A Delsarte–Yudin test of the shortest vectors of the Barnes–Wall lattice as a ground state of −ln r on S¹⁵

N = 4320 classical particles lie on the unit sphere in ℝ¹⁶, and r is the chord between two. The energy E sums −ln r over all 9329040 pairs, and E₀ is its minimum. The candidate is the 4320 shortest vectors of the Barnes–Wall lattice, normalized, which are known to form a spherical 5-design.

Bounds are rounded outwards (lower ones down, upper ones up). Unlike other decimals, differences from a bound (also as percentages) use its printed value, and shares of the slack are rounded so that they add up.

The lattice is integral with minimal norm 4, so the inner products are ±1, ±1/2 (a each), ±1/4 (b each) and 0. The design property gives 2 + a/2 + b/8 = 270 and 2 + a/8 + b/128 = 45, so a = 280 and b = 1024.

With t = x·y = 1 − r²/2, a pair has f(t) = −½ ln(2 − 2t). The zonal polynomials of S¹⁵ are P₁ = t, P₂ = (16t² − 1)/15, P₃ = (6t³ − t)/5, P₄ = (120t⁴ − 36t² + 1)/85, P₅ = (88t⁵ − 40t³ + 3t)/51, P₆ = (704t⁶ − 440t⁴ + 60t² − 1)/323, P₇ = (4576t⁷ − 3696t⁵ + 770t³ − 35t)/1615, … Decimals are calculated from unrounded values, and then rounded.
t | partners n | f | P₂ | P₃ | P₄ | P₅
−1 | 1 | −0.69314718 | 1 | −1 | 1 | −1
−1/2 | 280 | −0.54930614 | 1/5 | −1/20 | −1/170 | 1/68
−1/4 | 1024 | −0.45814537 | 0 | 1/32 | −5/544 | −9/2176
0 | 1710 | −0.34657359 | −1/15 | 0 | 1/85 | 0
1/4 | 1024 | −0.20273255 | 0 | −1/32 | −5/544 | 9/2176
1/2 | 280 | 0 | 1/5 | 1/20 | −1/170 | −1/68
So E/N = ½ Σ n f = −711.93935. The candidate's structure factors S_k = 1 + Σ n P_k are S₁ = 0, S₂ = 0, S₃ = 0, S₄ = 0, S₅ = 0, S₆ = 0, S₇ = 0, S₈ = 780/323, so it's a 7-design. Any configuration's S_k are sums of squares, and for h = Σ c_k P_k,
2E/N = 4320c₀ − h(1) + Σ n (f − h) + Σ_(k≥1) c_k S_k.
A bound needs h ≤ f and c₁, c₂, … ≥ 0.

In an ideal 7-design, the 4319 partners would have Σt = −1, Σt² = 269, Σt³ = −1, Σt⁴ = 44, Σt⁵ = −1, Σt⁶ = 41/4, Σt⁷ = −1. Gauss quadrature puts them at the roots of 8420t⁴ + 1700t³ − 2271t² − 255t + 56, that is at −0.5517, −0.226, 0.1161, 0.4597, with weights 195.24, 1569.85, 2073.63, 480.28. Let h touch f nearby. The divided differences of f at −5/9, −5/9, −2/9, −2/9, 1/9, 1/9, 4/9, 4/9 start, order by order, with −0.56748997, 0.32142857, 0.12094354, 0.063299791, 0.048432894, 0.040928532, 0.053632497, 0.07522042.
Newton's products expand as
t + 5/9 = 5/9 + P₁
(t + 5/9)² = 481/1296 + (10/9) P₁ + (15/16) P₂
(t + 5/9)²(t + 2/9) = 443/2916 + (13/18) P₁ + (5/4) P₂ + (5/6) P₃
(t + 5/9)²(t + 2/9)² = 16565/209952 + (329/729) P₁ + (311/288) P₂ + (35/27) P₃ + (17/24) P₄
(t + 5/9)²(t + 2/9)²(t − 1/9) = 36733/1889568 + (7807/52488) P₁ + (3869/7776) P₂ + (2525/2673) P₃ + (221/216) P₄ + (51/88) P₅
(t + 5/9)²(t + 2/9)²(t − 1/9)² = 485435/68024448 + (2291/39366) P₁ + (231823/1026432) P₂ + (12590/24057) P₃ + (4199/5184) P₄ + (17/22) P₅ + (323/704) P₆
(t + 5/9)²(t + 2/9)²(t − 1/9)²(t − 4/9) = 35639/76527504 + (595385/93533616) P₁ + (37739/1154736) P₂ + (799775/6928416) P₃ + (4301/17496) P₄ + (8755/20592) P₅ + (323/792) P₆ + (1615/4576) P₇
So h = −0.32938007 + 0.53307246 P₁ + 0.27974579 P₂ + 0.19094664 P₃ + 0.13811575 P₄ + 0.097144336 P₅ + 0.05528397 P₆ + 0.026547417 P₇. The slack f − h = (t + 5/9)²(t + 2/9)²(t − 1/9)²(t − 4/9)² f⁽⁸⁾(ξ)/40320 is nonnegative, like every derivative of f. Hence E₀/N ≥ (4320c₀ − h(1))/2 ≈ (4320 × (−0.32938007) − 0.9914763)/2, and
−711.9567 ≤ E₀/N ≤ −711.9393.

These bounds differ by 0.0174, which is 2.5% of the 0.702 saved over random positions. Of the slack, 31.2% comes from t = −1, 2.9% from t = −1/2, 0.7% from t = −1/4, 12.2% from t = 0, 26.6% from t = 1/4 and 26.4% from t = 1/2.

Lower degrees give −749 (degree 1, contacts at −0.0002), −728 (degree 2, contacts at −1, 0.062), −714.1 (degree 3, contacts at −0.251, 0.248), −712.93 (degree 4, contacts at −1, −0.189, 0.294), −712.11 (degree 5, contacts at −0.414, −0.01, 0.395) and −712.010 (degree 6).